Chiral 3-state clock chain, with J₁, J₂, J₃ and D₃

An infinite chain has angles φ that are multiples of 120°. The energy is the sum over i of w = J₁·2cos(φᵢ − φᵢ₋₁) + J₂·2cos(φᵢ − φᵢ₋₂) + J₃·2cos(φᵢ − φᵢ₋₃) + D₃·2cos(φᵢ − φᵢ₋₃ − 120°). Bound the least energy per site, E₀, over all sequences, for (J₁, J₂, J₃, D₃) = (−3, 3, 2, 2), (−1, 2, −2, −2) and (3, −4, 5, −4).

Only the turns φᵢ − φᵢ₋₁ matter. Write each as a digit, in units of 120°. A sequence is a walk v → v′ on 9 states, the last two symbols, and w(x) is the cost of appending x. For any function u, u(v′) − u(v) telescopes, so E₀ ≥ min [w + u(v′) − u(v)] over all steps. Any cycle's mean cost is an upper bound, and the best u reaches the minimum mean cycle.

For (−3, 3, 2, 2), no step is cheaper than appending 0 to 02, so E₀ ≥ −6 − 3 − 2 − 2 = −13. Let fₖ(v) = min [w + fₖ₋₁(v′)], with f₀ = 0, be the least cost of k steps from v.

v | w(0) | w(1) | w(2) | f₁ | f₂ | f₃ | f₄
00 | 2 | 2 | −4 | −4 | −17 | −21 | −28
01 | −7 | −4 | 11 | −7 | −17 | −21 | −28
02 | −13 | 11 | 2 | −13 | −17 | −24 | −34
10 | 2 | −4 | 2 | −4 | −11 | −21 | −25
11 | −13 | 2 | 11 | −13 | −17 | −24 | −34
12 | −7 | 11 | −4 | −7 | −11 | −18 | −28
20 | −4 | 2 | 2 | −4 | −11 | −21 | −25
21 | −7 | 2 | 5 | −7 | −11 | −18 | −28
22 | −7 | 5 | 2 | −7 | −11 | −18 | −28

Cutting the walk into free pieces of k steps gives E₀ ≥ min fₖ/k = −13, −17/2, −8, −17/2. Karp's algorithm finds the cycle (002), which gives E₀ ≤ −7, leaving gaps of 40%, 10%, 6.7%, 10%. Gaps are relative to the full range of the energy per site, from the minimum to the maximum mean cycle, 15. Take u = min [fₖ + 7k] over k = 0 to 4. Then no excess Δ = w + u(v′) − u(v) + 7 is negative:

v | u | Δ(0) | Δ(1) | Δ(2)
00 | −3 | 9 | 9 | 0
01 | −3 | 3 | 0 | 21
02 | −6 | 0 | 24 | 15
10 | 0 | 6 | 0 | 3
11 | −6 | 0 | 9 | 24
12 | 0 | 0 | 18 | 3
20 | 0 | 0 | 6 | 3
21 | 0 | 0 | 3 | 12
22 | 0 | 0 | 12 | 9

Δ vanishes along 02 → 20 → 00 → 02, which repeats (002), so E₀ = J₁ − J₃ − D₃ = −7. The only other such cycle, (011), shares no state with it, so there is no residual entropy. Now vary D₃ alone. As E₀ is concave, certificates at the crossings and limits (not shown) prove the whole table.

a ground state | E₀ | range
(001) | 2D₃ − 5 | D₃ ≤ −1
(01) | (D₃ − 13)/2 | −1 ≤ D₃ ≤ 1
(002) | −5 − D₃ | D₃ ≥ 1

For (−1, 2, −2, −2), no step is cheaper than appending 0 to 01, so E₀ ≥ −2 − 2 + 2 − 4 = −6.

v | w(0) | w(1) | w(2) | f₁ | f₂ | f₃ | f₄
00 | 0 | −3 | 3 | −3 | −9 | −12 | −15
01 | −6 | 3 | 3 | −6 | −9 | −12 | −18
02 | 0 | 3 | −3 | −3 | −9 | −12 | −18
10 | 0 | 3 | −3 | −3 | −6 | −12 | −15
11 | 0 | −3 | 3 | −3 | −6 | −9 | −12
12 | −6 | 3 | 3 | −6 | −9 | −15 | −18
20 | 6 | −3 | −3 | −3 | −9 | −12 | −15
21 | −6 | −3 | 9 | −6 | −9 | −12 | −18
22 | −6 | 9 | −3 | −6 | −9 | −15 | −18

So E₀ ≥ min fₖ/k = −6, −9/2, −5, −9/2. Karp's algorithm finds the cycle (01022), which gives E₀ ≤ −21/5, leaving gaps of 16%, 2.7%, 7.1%, 2.7%. Gaps are relative to the full range, 56/5. Take u = min [fₖ + (21/5)k] over k = 0 to 4. Then no excess Δ = w + u(v′) − u(v) + 21/5 is negative:

v | u | Δ(0) | Δ(1) | Δ(2)
00 | −3/5 | 21/5 | 0 | 33/5
01 | −9/5 | 0 | 9 | 33/5
02 | −6/5 | 24/5 | 33/5 | 0
10 | 0 | 18/5 | 27/5 | 0
11 | 0 | 21/5 | 6/5 | 24/5
12 | −12/5 | 0 | 39/5 | 36/5
20 | −3/5 | 51/5 | 0 | 3/5
21 | −9/5 | 0 | 3 | 63/5
22 | −12/5 | 0 | 69/5 | 6/5

Δ vanishes along 22 → 20 → 01 → 10 → 02 → 22, which repeats (01022), so E₀ = (J₁ − 5J₂ + J₃ + 4D₃)/5 = −21/5. No other cycle ties. A cheapest fault, …(01022) 022 (01022)…, pays 3/5 on 20 → 02. Now vary J₂ alone.

a ground state | E₀ | range
(0) | 2J₂ − 4 | J₂ ≤ 1/2
(001) | −3 | 1/2 ≤ J₂ ≤ 4/5
(01022) | (−11 − 5J₂)/5 | J₂ ≥ 4/5

For (3, −4, 5, −4), no step is cheaper than appending 2 to 11, so E₀ ≥ −3 − 8 − 5 − 8 = −24.

v | w(0) | w(1) | w(2) | f₁ | f₂ | f₃ | f₄
00 | 12 | −12 | 0 | −12 | −15 | −36 | −60
01 | −3 | 0 | 3 | −3 | −24 | −48 | −60
02 | 9 | 3 | −12 | −12 | −24 | −36 | −60
10 | −15 | 0 | 15 | −15 | −27 | −30 | −51
11 | 9 | 15 | −24 | −24 | −48 | −60 | −84
12 | 24 | −24 | 0 | −24 | −36 | −60 | −84
20 | −3 | 15 | −12 | −12 | −24 | −36 | −48
21 | 24 | −12 | −12 | −12 | −36 | −60 | −72
22 | −3 | −12 | 15 | −12 | −24 | −48 | −72

So E₀ ≥ min fₖ/k = −24, −24, −20, −21. Karp's algorithm finds the cycle (112), which gives E₀ ≤ −20, leaving gaps of 11%, 11%, 0, 2.9%. Gaps are relative to the full range, 35. Take u = min [fₖ + 20k] over k = 0 to 4. Then no excess Δ = w + u(v′) − u(v) + 20 is negative:

v | u | Δ(0) | Δ(1) | Δ(2)
00 | 0 | 32 | 8 | 20
01 | 0 | 17 | 12 | 19
02 | 0 | 29 | 23 | 8
10 | 0 | 5 | 20 | 35
11 | −8 | 37 | 35 | 0
12 | −4 | 48 | 0 | 24
20 | 0 | 17 | 35 | 8
21 | 0 | 44 | 0 | 4
22 | 0 | 17 | 8 | 35

Δ vanishes along 12 → 21 → 11 → 12, which repeats (112), so E₀ = J₂ + 2D₃ − J₁ − J₃ = −20. No other cycle ties. A cheapest fault, …(112) 12 (112)…, pays 4 on 21 → 12. Now vary D₃ alone.

a ground state | E₀ | range
(112) | 2D₃ − 12 | D₃ ≤ −8/3
(12) | (D₃ − 32)/2 | −8/3 ≤ D₃ ≤ 8/3
(122) | −12 − D₃ | D₃ ≥ 8/3